Quantum Max Cut on a polyhedron of 12 triangles and 4 quadrilaterals, with weights

On 12 qubits, hᵢⱼ = (1 − SWAPᵢⱼ)/2 projects on a singlet. Bound the top eigenvalue λ of Σ w hᵢⱼ over the 26 edges:
w = 3 on 5–11, 8–11, 10–11
w = 2 on 1–2, 2–9, 3–6, 3–12, 4–5, 6–7, 7–8, 7–9, 9–12, 10–12
w = 1 on 1–3, 1–6, 2–3, 2–6, 3–4, 3–5, 4–6, 5–6, 7–11, 8–9, 9–10, 9–11, 11–12

Bounds are rounded outwards (lower ones down, upper ones up). Percentages come from the printed bounds, and the share of λ that the matching achieves is rounded down.

Any state's score bounds λ from below. A maximum cut, {1,4,6,9,11,12} | {2,3,5,7,8,10}, misses 1–6, 2–3, 3–5, 4–6, 7–8, 9–11, 9–12, 11–12, and scores 32/2 as a product state. Singlets on the matching 1–2, 3–6, 4–5, 7–8, 9–12, 10–11 leave 1/4 on the other edges, and score 13 + 29/4 = 20.25.

From above, a star of d edges has Σh ≤ (d+1)/2, so the positive parts of 2⟨h⟩ − 1 form a fractional matching. Its dual, yᵢ + yⱼ ≥ w with y = 2 on {2,5,11} and 1 on {3,6…10,12} (0 elsewhere), gives λ ≤ (42 + 13)/2 = 27.5.

Squares of Hermitian operators are nonnegative, and expand by h² = h and {hᵢⱼ, hᵢₖ} = (hᵢⱼ + hᵢₖ − hⱼₖ)/2. Images are under (3 6)(7 12)(8 10).
  (3 − 2(h₁,₂ + h₂,₉))² = 9 − 6(h₁,₂ + h₂,₉) − 2h₁,₉, weight 2
  (5 − 3(h₁,₂ + h₂,₉) − (h₂,₃ + h₂,₆))² = 25 − 13.5(h₁,₂ + h₂,₉) − 5.5(h₂,₃ + h₂,₆) − 1.5(h₁,₃ + h₁,₆ + h₃,₉ + h₆,₉) − 4.5h₁,₉ − 0.5h₃,₆, weight 10
  (8 − 3(h₁,₃ + h₃,₁₂) − (h₂,₃ + h₃,₄) − 5h₃,₆)² = 64 − 24(h₁,₃ + h₃,₁₂) − 9(h₂,₃ + h₃,₄) − 35h₃,₆ − 1.5(h₁,₂ + h₁,₄ + h₂,₁₂ + h₄,₁₂) − 7.5(h₁,₆ + h₆,₁₂) − 4.5h₁,₁₂ − 0.5h₂,₄ − 2.5(h₂,₆ + h₄,₆), weight 2, 2 images
  (10 − 3(h₃,₅ + h₅,₆) − 7h₄,₅ − 4h₅,₁₁)² = 100 − 30(h₃,₅ + h₅,₆) − 56h₄,₅ − 38h₅,₁₁ − 10.5(h₃,₄ + h₄,₆) − 4.5h₃,₆ − 6(h₃,₁₁ + h₆,₁₁) − 14h₄,₁₁, weight 1
  (2 − (h₅,₁₁ + h₈,₁₁ + h₁₀,₁₁))² = 4 − 2(h₅,₁₁ + h₈,₁₁ + h₁₀,₁₁) − 0.5(h₅,₈ + h₅,₁₀ + h₈,₁₀), weight 55
  (10 − 4h₅,₁₁ − 5(h₈,₁₁ + h₁₀,₁₁) − h₉,₁₁)² = 100 − 42h₅,₁₁ − 50(h₈,₁₁ + h₁₀,₁₁) − 12h₉,₁₁ − 10(h₅,₈ + h₅,₁₀) − 2h₅,₉ − 2.5(h₈,₉ + h₉,₁₀) − 12.5h₈,₁₀, weight 2
  (7 − 3h₃,₁₂ − 4(h₉,₁₂ + h₁₀,₁₂) − 2h₁₁,₁₂)² = 49 − 18h₃,₁₂ − 22(h₉,₁₂ + h₁₀,₁₂) − 13h₁₁,₁₂ − 6(h₃,₉ + h₃,₁₀) − 3h₃,₁₁ − 8h₉,₁₀ − 4(h₉,₁₁ + h₁₀,₁₁), weight 6, 2 images
  (3 − 2(h₃,₄ + h₃,₅ + h₄,₅))² = 9 − 6(h₃,₄ + h₃,₅ + h₄,₅), weight 8, 2 images
  (3 − 2(h₇,₈ + h₇,₉ + h₈,₉))² = 9 − 6(h₇,₈ + h₇,₉ + h₈,₉), weight 4, 2 images
The weighted sum is ≥ 0, with constant 2×9 + 10×25 + 2×2×64 + 100 + 55×4 + 2×100 + 2×6×49 + 2×8×9 + 2×4×9 = 1848. Dropping non-edges, each coefficient of −h should reach 78w:
  1–2: 2×6 + 10×13.5 + 2×2×1.5 = 153, short by 3
  1–3, 1–6: 10×1.5 + 2×24 + 2×7.5 = 78
  2–3, 2–6: 10×5.5 + 2×9 + 2×2.5 = 78
  2–9: 2×6 + 10×13.5 = 147, short by 9
  3–4, 4–6: 2×9 + 2×2.5 + 10.5 + 8×6 = 81.5
  3–5, 5–6: 30 + 8×6 = 78
  3–6: 10×0.5 + 2×2×35 + 4.5 = 149.5, short by 6.5
  3–12, 6–7: 2×24 + 6×18 = 156
  4–5: 56 + 2×8×6 = 152, short by 4
  5–11: 38 + 55×2 + 2×42 = 232, short by 2
  7–8, 10–12: 6×22 + 4×6 = 156
  7–9, 9–12: 6×22 + 4×6 = 156
  7–11, 11–12: 6×13 = 78
  8–9, 9–10: 2×2.5 + 6×8 + 4×6 = 77, short by 1 each
  8–11, 10–11: 55×2 + 2×50 + 6×4 = 234
  9–11: 2×12 + 2×6×4 = 72, short by 6
Since h ≤ 1, λ ≤ (1848 + 32.5)/78 < 24.1090.

Diagonalization certifies 21.8383 ≤ λ ≤ 21.8384. Measured from the lower end, the stars are 26% off and these squares 10%. At level k of a hierarchy, a semidefinite program finds the best sum of squares of degree-k polynomials in Paulis or swaps:
  Pauli level 1 (42 moments): λ ≤ 28.5610, 31% off
  swap level 1 (834 moments, 0.5 s): λ ≤ 22.5151, 3.1% off
  Pauli level 2 (834 moments, 1 s): λ ≤ 22.0647, 1.0% off

Uncertified ⟨h⟩ at swap level 1 (in brackets, the top eigenstate), for one edge of each symmetry class: 0.76 (0.92) on 1–2, 0.33 (0.26) on 1–3, 0.31 (0.25) on 2–3, 0.65 (0.52) on 2–9, 0.32 (0.24) on 3–4, 0.25 (0.26) on 3–5, 0.68 (0.94) on 3–6, 0.65 (0.38) on 3–12, 0.85 (0.90) on 4–5, 0.59 (0.55) on 5–11, 0.63 (0.71) on 7–8, 0.56 (0.64) on 7–9, 0.16 (0.09) on 7–11, 0.24 (0.08) on 8–9, 0.66 (0.66) on 8–11, 0.28 (0.42) on 9–11. The relaxation puts 7.591 on the 21 pairs within {1,2,3,6,7,9,12}, where a total spin ≥ 1/2 allows (7 − 1)(7 + 3)/8 = 7.5. That constraint alone gives 22.4951, closing 3% of the gap.

Total spin 6 scores 0. For each lower total spin S, the top eigenvalue, and its bound from swap level 1 with ⟨hS²⟩ = S(S+1)⟨h⟩ imposed:
  S = 5, irrep [11,1], dimension 12 − 1 = 11: 7.592; bound 7.593
  S = 4, irrep [10,2], dimension 66 − 12 = 54: 12.883; bound 13.182
  S = 3, irrep [9,3], dimension 220 − 66 = 154: 17.387; bound 17.693
  S = 2, irrep [8,4], dimension 495 − 220 = 275: 19.836; bound 20.492
  S = 1, irrep [7,5], dimension 792 − 495 = 297: 21.350; bound 22.073
  S = 0, irrep [6,6], dimension 924 − 792 = 132: 21.838; bound 22.452
Only S = 0 and 1 have bounds reaching λ.

By the printed squares alone, the matching achieves 20.25/24.1090 ≥ 83.9% of λ.